Spin-3/2 Ising model on the breathing kagome lattice, with J₁, J₂, h and D

The infinite breathing kagome lattice has sites (0,0), (2,0), (0,2), repeated with periods (5,0) and (0,5), with metric R² = x² + xy + y². Each site has a doubled spin S = ±1 or ±3, and H = Σ J SᵢSⱼ + Σ D Sᵢ² − Σ h Sᵢ, counting each pair once, with couplings labelled by symmetry class.

class | R² | example | pairs per site
1 | 4 | (0,0) to (2,0) | 1
2 | 9 | (−3,0) to (0,0) | 1

Bound the ground-state energy per site, E₀, for (J₁, J₂, h, D) = (4, 2, 22, 3), (5, 2, 42, 1), (4, −1, 1, 2) and (−4, 1, 1, 2).

With spatial averages M = ⟨S⟩, Q = ⟨S²⟩ and C = ⟨SᵢSⱼ⟩, the energy per site is E = J₁C₁ + J₂C₂ − hM + DQ. An inequality that holds in every state of a small cluster can be averaged over all the cluster's symmetry images. That makes it a linear constraint on these moments in any configuration, periodic or not. Below, a, b, c, … are the values on a cluster's sites, in order, and brackets give the classes of their pairs. Each step adds a constraint that the last optimum violates, and minimizes E again. The steps were picked from a wider search, with the final certificate known.

For (4, 2, 22, 3), E = −22M + 3Q + 4C₁ + 2C₂. Term by term, E ≥ −117 at the moments (M, Q, C₁, C₂) = (3, 1, −9, −9).
On the site a (0,0), ⟨(a−2)²⟩ = 4 − 4M + Q ≥ 1, as the sum is odd, so L₁ = 3 − 4M + Q ≥ 0. It was −8 at the last optimum; now linear programming gives E ≥ −93 at (3, 9, −9, −9).
On (0,0), (2,0) [in class 1], (a+b−3)² ≥ 1 gives L₂ = 4 − 6M + Q + C₁ ≥ 0. It was −14; now E ≥ −125/3 at (2/3, 9, −9, −9).
On the sites of L₂, (a+b−1)² ≥ 1 gives L₃ = −2M + Q + C₁ ≥ 0. It was −4/3; now E ≥ −41 at (1, 9, −7, −9).
On (−3,0), (0,0) [in class 2], (a+b−3)² ≥ 1 gives L₄ = 4 − 6M + Q + C₂ ≥ 0. It was −2; now E ≥ −37 at (1, 9, −7, −7).
On the equilateral triangle a (0,0), b (2,0), c (0,2) [all pairs in class 1], (a+b+c−2)² ≥ 1 gives L₅ = 1 − 4M + Q + 2C₁ ≥ 0. It was −8; now E ≥ −23 at (2, 9, −1, −1).
On (0,−3), (−3,0), (0,0) [all pairs in class 2], (a+b+c−4)² ≥ 1 gives L₆ = 5 − 8M + Q + 2C₂ ≥ 0. It was −4; now E ≥ −19 at (2, 9, −1, 1).
On the sites of L₅, (a+b+c−4)² ≥ 1 gives L₇ = 5 − 8M + Q + 2C₁ ≥ 0. It was −4; now E ≥ −13 at (1, 1, 1, 1).
The certificate is E + 13 = (1/2)L₅ + L₆ + (3/2)L₇, in which no term is negative. From above, a search of periodic cells suggests S = −3 where x ≡ 2 mod 5; otherwise S = +3 (3-site cell). Per cell SᵢSⱼ sums to −9 over 3 and −9 over 3 pairs, and the moments are (1, 9, −3, −3), so E₀ = −13.
Relative to the ordering energy (a uniformly random configuration’s energy minus this one’s), 15 + 13 = 28, the gap went 371%, 286%, 102%, 100%, 86%, 36%, 21%, 0, and dropping one constraint reopens it to 12% (L₅), 29% (L₆) or 21% (L₇).

For (5, 2, 42, 1), E = −42M + Q + 5C₁ + 2C₂. With L₁ to L₇, E ≥ −82 at (3, 9, 5, 5).
On the sites of L₂, −3a − 3b + ab ≥ −9 in all 4² states, so L₈ = 9 − 6M + C₁ ≥ 0. It was −4; now E ≥ −62 at (3, 9, 9, 5).
On the sites of L₄, −3a − 3b + ab ≥ −9 in all 4² states, so L₉ = 9 − 6M + C₂ ≥ 0. It was −4; now E ≥ −58 at (2, 5, 3, 3).
On the sites of L₅, (a+b+c−6)² ≥ 1 gives L₁₀ = 35 − 36M + 3Q + 6C₁ ≥ 0. It was −4; now E ≥ −170/3 at (7/3, 19/3, 5, 5).
The certificate is E + 170/3 = 3L₈ + 2L₉ + (1/3)L₁₀. Take S = −1 where x + y ≡ 0 mod 5; otherwise S = +3 (3-site cell). Per cell SᵢSⱼ sums to 3 over 3 and 3 over 3 pairs, and the moments are (5/3, 19/3, 1, 1), so E₀ = −170/3.
Relative to the ordering energy, 5 + 170/3 = 185/3, the gap went 41%, 8.6%, 2.2%, 0, and dropping one constraint reopens it to 6.5% (L₈), 8.6% (L₉) or 2.2% (L₁₀). In this structure (0,0) and its periodic copies can each change at no cost, and no two share a term, so the residual entropy is at least (1/3) ln 2 per site.

For (4, −1, 1, 2), E = −M + 2Q + 4C₁ − C₂. With L₁ to L₁₀, E ≥ −32 at (−3, 1, −7, 9).
On the sites of L₄, (b−a+1)² ≥ 1 gives L₁₁ = Q − C₂ ≥ 0. It was −8; now E ≥ −28 at (−3, 5, −9, 5).
On the sites of L₂, (a+b+1)² ≥ 1 gives L₁₂ = 2M + Q + C₁ ≥ 0. It was −10; now E ≥ −18 at (−1, 9, −7, 9).
On the sites of L₅, (a+b+c)² ≥ 1 gives L₁₃ = −1 + 3Q + 6C₁ ≥ 0. It was −16; now E ≥ −26/3 at (1/3, 9, −13/3, 9).
On the sites of L₅, ab + ac + bc ≥ −9 in all 4³ states, so L₁₄ = 3 + C₁ ≥ 0. It was −4/3; now E ≥ −6 at (1/3, 19/3, −3, 19/3).
The certificate is E + 6 = (1/4)L₅ + L₁₁ + (1/4)L₁₃ + 2L₁₄. Take S = −3 where x − y ≡ 0 mod 3; S = +3 for 1; otherwise S = +1 (9-site cell). Per cell SᵢSⱼ sums to −27 over 9 and 57 over 9 pairs, which matches the optimum, so E₀ = −6.
Relative to the ordering energy, 10 + 6 = 16, the gap went 163%, 138%, 75%, 17%, 0, and dropping one constraint reopens it to 2.1% (L₅), 17% (L₁₁), 13% (L₁₃) or 17% (L₁₄). For general couplings the multipliers are h/4 on L₅, −J₂ on L₁₁, (4J₂ − h + 4D)/12 on L₁₃ and J₁ − 2J₂ − 2D on L₁₄. Varying h alone, the proof holds for 0 ≤ h ≤ 4. Above 4 the structure is beaten by S = −3 where x − y ≡ 0 mod 3; otherwise S = +3 (9-site cell), with moments (1, 9, −3, 9).

For (−4, 1, 1, 2), E = −M + 2Q − 4C₁ + C₂. With L₁ to L₁₄, E ≥ −83/2 at (−3/2, 1, 9, −9).
On the sites of L₂, (a−b+1)² ≥ 1 gives L₁₅ = Q − C₁ ≥ 0. It was −8; now E ≥ −53/2 at (−1/2, 9, 9, −9).
On the sites of L₆, (a+b+c)² ≥ 1 gives L₁₆ = −1 + 3Q + 6C₂ ≥ 0. It was −28; now E ≥ −23 at (2/3, 9, 9, −13/3).
On the sites of L₆, (a+b+c−2)² ≥ 1 gives L₁₇ = 1 − 4M + Q + 2C₂ ≥ 0. It was −4/3; now E ≥ −68/3 at (1/3, 9, 9, −13/3).
On the sites of L₆, ab + ac + bc ≥ −9 in all 4³ states, so L₁₈ = 3 + C₂ ≥ 0. It was −4/3; now E ≥ −22 at (1, 9, 9, −3).
The certificate is E + 22 = (1/6)L₉ + 2L₁₅ + (5/6)L₁₈ + 2(9 − C₁). Take S = −3 where x − y ≡ 0, 2, 13 mod 15; otherwise S = +3 (9-site cell). Per cell SᵢSⱼ sums to 81 over 9 and −27 over 9 pairs, which matches the optimum, so E₀ = −22.
Relative to the ordering energy, 10 + 22 = 32, the gap went 61%, 14%, 3.1%, 2.1%, 0, and dropping one constraint reopens it to 40% (L₁₅) or 2.1% (L₁₈). Dropping just L₉ costs nothing. As Q = 9 + L₁₅ − (9 − C₁), and Q ≤ 9 always, any configuration within ε of E₀ has 9 − (1/2)ε ≤ Q ≤ 9.

The searches whose results were kept took 0.2 s.